Weighted clusters for the spin-1/2 ring-exchange model on an eight-coordinated cubic net, J = (1, 1), K = 0.5

Spins 1/2 sit on an infinite eight-coordinated cubic net. Its 3D cell has six sites (A1 to A6), and A4(−1,0,0) is A4 shifted by (−1,0,0) cells. Each cell's 24 bonds form two symmetry classes:
class 1, J₁ = 1: A1–A2, A1–A4(−1,0,0), A1–A5, A1–A6, A2–A3(0,−1,0), A2–A4(1,0,0), A2–A5, A3–A4(1,1,0), A3–A5(0,−1,0), A3–A6(0,−1,−2), A4–A6(1,0,0), A5–A6(0,0,−2) (making separate nets)
class 2, J₂ = 1: A1–A2(−1,0,0), A1–A4, A1–A5(0,0,1), A1–A6(0,0,−1), A2–A3, A2–A4, A2–A5(0,−1,0), A3–A4(0,0,−1), A3–A5, A3–A6(1,0,−1), A4–A6(0,−1,−1), A5–A6(0,0,−1) (making a connected net)
H = Σ J Sᵢ·Sⱼ + K Σ R counts each bond once, with K = 0.5 and ħ = 1. Each cell has a term R on the rings A1–A2(−1,0,0)–A3(−1,0,0)–A6(0,0,−1), A1–A4–A3(0,0,1)–A5(0,0,1) and A2–A4–A6(0,−1,−1)–A5(0,−1,0). It is the cyclic permutation of the four spins plus its inverse. Bound the ground-state energy per site, e.

Bounds are rounded outwards (lower ones down, upper ones up). Unless stated otherwise, gaps and percentages come from the printed numbers.

Let c₁, c₂ be the means of ⟨S·S⟩ over each class and r that of ⟨R⟩ over the rings. Then e = 2c₁ + 2c₂ + 0.25 r. One bond has S·S = −3/4, 1/4 at total spin 0, 1, with levels −0.75, 0.25. R lies between −2 and 2. Term by term, e ≥ −4 × 0.75 − (1/2) × 1 = −3.5000.

Any state bounds e from above. These repeat a unit along the given cell vectors, perhaps with commuting or disjoint gates on top, so that interval arithmetic can evaluate them on the infinite lattice.
optimized unit | repeated by | e ≤
six unentangled spins | (1,0,0) (0,1,0) (0,0,1) | −0.4687
one 16-site and one 2-site cluster | (1,1,2) (1,0,0) (0,1,−1) | −0.6496
one 16-site and one 2-site cluster joined by three 4-site and two 3-site gates | (1,1,2) (1,0,0) (0,1,−1) | −0.6988

For Anderson's cluster bound, spread one cell's total couplings, 12 for c₁, 12 for c₂ and 1.5 for r, over the matching terms in a cluster, to make an operator W. Averaged over its symmetry copies, ⟨W⟩ = 6e in the ground state, so e ≥ λ/6 for its lowest eigenvalue λ. The weights can be tuned, and other terms added with weights that cancel over equivalent places, since neither changes that average. These are six of 46 clusters tried with tuned weights, each the best trade-off of bound and simplicity in its size range, except IV, picked as a weaker contrast:
I, a class-2 square with three of its 16 neighbours: A1, A4, A3(0,0,1), A5(0,0,1), A2(0,0,1), A6(0,−1,−1), A5(0,−1,1)
II, A1 with seven of its eight neighbours and one further site: A1, A5(0,0,1), A6(0,0,−1), A6, A4(−1,0,0), A2(−1,0,0), A4, A2, A3(0,0,1)
III, A1 with its eight neighbours and two further sites: A1, A4, A2(−1,0,0), A5(0,0,1), A6(0,0,−1), A3(−1,0,0), A3(0,0,1), A2, A5, A6, A4(−1,0,0)
IV, a class-2 square with eight of its 16 neighbours: A1, A4, A3(0,0,1), A5(0,0,1), A2, A6, A2(−1,0,0), A2(0,0,1), A6(1,0,0), A6(0,0,−1), A2(0,1,1), A6(0,−1,−1)
V, A1 with its eight neighbours and four further sites: A1, A4, A2(−1,0,0), A5(0,0,1), A6(0,0,−1), A3(−1,0,0), A3(0,0,1), A3(−1,−1,0), A3(0,1,1), A2, A5, A6, A4(−1,0,0)
VI, A1 with its eight neighbours and six further sites: A1, A4, A2(−1,0,0), A5(0,0,1), A6(0,0,−1), A3(−1,0,0), A3(0,0,1), A3(−1,−1,0), A3(0,1,1), A2, A5, A6, A4(−1,0,0), A3, A3(−1,0,1)

The table has certified lower bounds on e, with the number of free weights in brackets. The gap is from a row's best bound to the best trial state's energy, relative to 0.7613, that state's depth below the infinite-temperature energy 0.0625.
cluster | sites | bonds by class | equal weights | tuned weights | added pair terms | added four-site terms | gap | seconds
I | 7 | 4+7 | −1.4829 | −1.2360 (9) | −1.2180 (13) | −1.1756 (33) | 63% | 0.2
II | 9 | 6+9 | −1.4883 | −1.1834 (13) | −1.1416 (26) | not run | 58% | 0.5
III | 11 | 8+12 | −1.3212 | −1.0229 (4) | −1.0105 (7) | −0.9896 (26) | 38% | 1
IV | 12 | 8+12 | −1.2378 | −1.2370 (1) | −1.2346 (2) | −1.2104 (5) | 67% | 0.5
V | 13 | 12+12 | −1.2286 | −1.0171 (5) | −1.0034 (12) | not run | 40% | 2
VI | 15 | 12+16 | −1.2385 | −1.0143 (6) | −1.0009 (15) | not run | 40% | 11
On III, tuned weights close 48% of the gap from −1.3212, added pair terms 2.0% and added four-site terms 3.4%. The 11 sites of III beat the 12 of IV by 0.2208.

Number the sites of V from 1 to 13. Each row's terms share its weight evenly.
for | terms | equal weight | mean in a ground state of that W | tuned weight
c₁ | 1–10, 1–11, 1–12, 1–13 | 4 | −0.135 | 8.7
c₁ | 2–3, 4–5 | 2 | −0.071 | 1.3
c₁ | 2–8, 3–8, 4–9, 5–9 | 4 | −0.188 | 1.16
c₁ | 10–11, 12–13 | 2 | −0.330 | 0.84
c₂ | 1–2, 1–3, 1–4, 1–5 | 4 | −0.067 | 10.09
c₂ | 2–7, 3–6, 4–7, 5–6 | 4 | −0.378 | −0.62
c₂ | 2–10, 3–13, 4–12, 5–11 | 4 | −0.315 | 2.53
r | 1–2–7–4, 1–3–6–5 | 1.5 | −1.492 | 1.5
Equal weights let c₂ be −0.378 on 2–7 but −0.067 on the equivalent 1–2. Tuning gives these two terms the weights −0.16 and 2.5, and both means become −0.210 in a mixture of the tuned W's lowest states. For total Sᶻ = 1/2, 3/2, 5/2, 7/2, 9/2, W's lowest levels are −6.1037, −6.1037, −6.0496, −5.9205, −5.6099, and no other sector goes below the least of them. With these rounded weights, interval Cholesky factorization proves W ≥ −6.1037, so e ≥ −1.0173. The table's −1.0171 comes from a separate certificate, with the weights tuned to seven decimals.

That optimum still tells apart operators that the lattice makes equivalent. Added terms equalize the sets (a), (b) and (c) in turn, each the best of up to four tried, using three of the seven further free weights.
set | added terms | mean just before its turn | weight
(a) | S·S on 1–6, 1–7 | 0.182 | −1.41
(a) | S·S on 2–4, 3–5 | 0.229 | 1.41
(b) | S·S on 2–5, 3–4 | −0.077 | 0.52
(b) | S·S on 6–11, 6–13, 7–10, 7–12 | −0.202 | −0.52
(c) | S·S on 2–9, 3–9, 4–8, 5–8 | −0.008 | 0.31
(c) | S·S on 6–10, 6–12, 7–11, 7–13 | −0.073 | −0.31
The eight earlier weights are now 8.89, 1.07, 1.07, 0.97, 9.92, −0.21, 2.29, 1.5. With this rounding, W ≥ −6.0317, so e ≥ −1.0053, a gain of 0.012. With unrounded weights, the three steps bring 49%, 38% and 13% of the gain. The table's −1.0034 comes from a separate certificate, with all twelve free weights tuned to seven decimals.

The best lower bound is the table's entry for III with added four-site terms, whose certificate isn't printed. So −0.9896 ≤ e ≤ −0.6988, which is 0.2301 to 0.5209 below the unentangled state's −0.4687. Diagonalizing 18 sites with periods (1,1,−1) (1,0,1) (0,1,1) gives an uncertified −0.9625.
uncertified mean | optimum of cluster III | best trial state | difference × coefficient in e
c₁ | −0.1500 | −0.1007 | 0.0986
c₂ | −0.1971 | −0.1795 | 0.0352
r | −1.1811 | −0.5534 | 0.1569
The last column adds up to 0.2907, which differs from cluster III's gap of 0.2908 owing to rounding.

Retuning cluster V, without added terms, at other values of K gives these bounds, beside its uncertified means:
K | e ≥ | c₁ | c₂ | r
−0.1 | −0.7998 | −0.19 | −0.20 | 0.64
0.1 | −0.8005 | −0.19 | −0.20 | −0.63
0.3 | −0.8941 | −0.16 | −0.21 | −1.14
0.7 | −1.1499 | −0.13 | −0.21 | −1.36
0.9 | −1.2877 | −0.12 | −0.21 | −1.42
1.3 | −1.5742 | −0.11 | −0.21 | −1.45
Used as a trial state at another K, the original ground state has energy e + (0.5 r)(K − 0.5), which can't be below that row's bound. Since e ≤ −0.6988, K = −0.1 gives r ≤ (−0.7998 + 0.6988)/(−0.3) ≤ 0.337.